Barta's bound for the XXZ model on a 16-site fragment of the square lattice

For 16 spins 1/2, H = Σ (SᵢˣSⱼˣ + SᵢʸSⱼʸ + 0.5 SᵢᶻSⱼᶻ) over 23 bonds: 1–2, 1–4, 2–5, 3–4, 3–6, 4–5, 4–7, 5–8, 6–7, 6–9, 7–8, 7–10, 8–11, 9–10, 9–12, 10–11, 10–13, 11–14, 12–13, 13–14, 13–15, 14–16, 15–16. Bound the lowest energy E with total Sᶻ = 0, and the step from E to the lowest energy with Sᶻ = 1.

Bounds are rounded outwards (lower ones down, upper ones up) unless marked “about”, and the stars' minima are rounded down. Errors and the step's range come from the printed bounds.

Rotating the sublattice {1,3,5,7,9,11,13,16} by π about z (Marshall) makes every exchange element −1/2, so E ≥ min Hψ/ψ for any ψ > 0 on the 12,870 configurations with 8 spins down. If a counts antiparallel bonds, ψ = 1 has Hψ/ψ = 2.875 − 0.75a. As a is at most 23 and averages 23×2×8×8/(16×15) = 184/15, −14.375 ≤ E ≤ −6.325.

Take ψ = tᵃ with t = 1.24. Exchanging an antiparallel bond's spins adds −½t^(the change in a) to the diagonal energy. The worst configuration at each a:
a | configurations | down spins of the worst | Hψ/ψ
23 | 2 | {2,4,6,8,10,12,14,15} | −2.875 − ½(2t⁻² + 4t⁻³ + 8t⁻⁴ + 6t⁻⁵ + 3t⁻⁶) ≥ −7.703
21 | 4 | {1,3,5,7,9,11,13,15} | −2.375 − ½(t² + t⁻¹ + 3t⁻² + 3t⁻³ + 6t⁻⁴ + 5t⁻⁵ + 2t⁻⁶) ≥ −7.707
20 | 14 | {1,3,5,7,10,12,14,15} | −2.125 − ½(6t⁻¹ + 4t⁻² + 2t⁻³ + 6t⁻⁴ + 2t⁻⁵) ≥ −7.980
19 | 54 | {2,3,4,8,9,10,14,15} | −1.875 − ½(2t + 1 + 7t⁻² + 6t⁻³ + 3t⁻⁴) ≥ −8.100
18 | 104 | {1,3,5,8,9,10,14,15} | −1.625 − ½(2t + 2 + 3t⁻¹ + 7t⁻² + 3t⁻³ + t⁻⁴) ≥ −8.350
17 | 280 | {2,4,6,7,11,12,14,15} | −1.375 − ½(t² + 2t + 2 + 6t⁻¹ + 6t⁻²) ≥ −8.755
16 | 516 | {1,3,5,8,9,10,13,14} | −1.125 − ½(2t² + 2t + 2 + 5t⁻¹ + 5t⁻²) ≥ −8.545
15 | 1008 | {1,4,5,6,9,11,14,15} | −0.875 − ½(t² + 5t + 5 + 3t⁻¹ + t⁻²) ≥ −8.779
14 | 1644 | {1,5,6,8,9,11,14,15} | −0.625 − ½(2t³ + 6t + 2 + 2t⁻¹ + 2t⁻²) ≥ −8.709
13 | 2120 | {2,3,5,9,10,11,13,15} | −0.375 − ½(t⁶ + 2t² + 2t + 6 + 2t⁻¹) ≥ −8.777
12 | 2338 | {2,3,5,9,10,11,13,14} | −0.125 − ½(t⁶ + t³ + 3t² + t + 4 + 2t⁻¹) ≥ −8.629
11 | 2100 | {1,2,3,9,10,11,13,14} | 0.125 − ½(t⁶ + t⁴ + 2t³ + 2t² + 3 + 2t⁻¹) ≥ −8.626
10 | 1372 | {1,3,4,5,12,13,14,15} | 0.375 − ½(2t⁶ + 2t³ + 2t² + 2 + 2t⁻¹) ≥ −8.511
9 | 764 | {1,3,4,6,7,10,13,15} | 0.625 − ½(2t⁵ + 2t³ + 4t² + t) ≥ −7.909
8 | 338 | {1,2,6…11} | 0.875 − ½(t⁶ + 2t⁴ + 2t³ + 2t² + t) ≥ −7.372
7 | 138 | {1,2,9…14} | 1.125 − ½(t⁶ + 4t⁴ + 2t³) ≥ −7.328
6 | 64 | {3…9,12} | 1.375 − ½(4t⁴ + 2t³) ≥ −5.261
5 | 8 | {1,2,4,5,7,8,10,11} | 1.625 − ½(t⁵ + 3t⁴ + t³) ≥ −4.341
3 | 2 | {1…8} | 2.125 − ½(t⁶ + 2t⁴) ≥ −2.057
So E ≥ −8.779. Raising t worsens the row a = 15, and lowering it a = 17. Numerically, those values of a hold 16% and 13% of the true state's weight.

For comparison, a star of d bonds with Sᶻ = m has its lowest level at −Δ/4 − ½√((d+1)²/4 + (Δ² − 1)m²) if |m| ≤ (d − 1)/2, where Δ = 0.5 is the zz coupling. Its polarized states, at Δd/4, lie higher. H is the sum of the stars of 2, 3 and 4 bonds around {1,3,5,7,9,11,13,16}, with the minima −0.125 − ½√(1.5² − 0.75×0.5²), −0.125 − 4/4 and −0.125 − ½√(2.5² − 0.75×0.5²), so E ≥ −3×0.844 − 3×1.125 − 2×1.357 = −8.621.

The eigenvector certifies −7.66718 ≤ E ≤ −7.66717. Barta's and Rayleigh's bounds, each optimized, with parameters counted after symmetry and errors relative to that upper end:
  tᵃ (1 parameter): −8.769 (14%) and −7.359 (4.0%)
  a factor per bond (13 parameters, 0.2 s): −8.421 (9.8%) and −7.468 (2.6%)
  + pairs at distance 2 (29 parameters, 0.5 s): −8.091 (5.5%) and −7.609 (0.76%)
  + all pairs (56 parameters, 1 s): −7.930 (3.4%) and −7.649 (0.24%)
Rayleigh's best t is about 1.278, and at its unrounded value Barta's bound is about −9.5.

With 7 spins down, such functions give [−7.732, −7.426]. So by them alone the step lies between −7.732 + 7.649 = −0.083 and −7.426 + 7.93 = 0.504, which doesn't even show its sign. That sector's eigenvector certifies [−7.44291, −7.44290], and the two eigenvectors narrow the difference to [0.22426, 0.22428].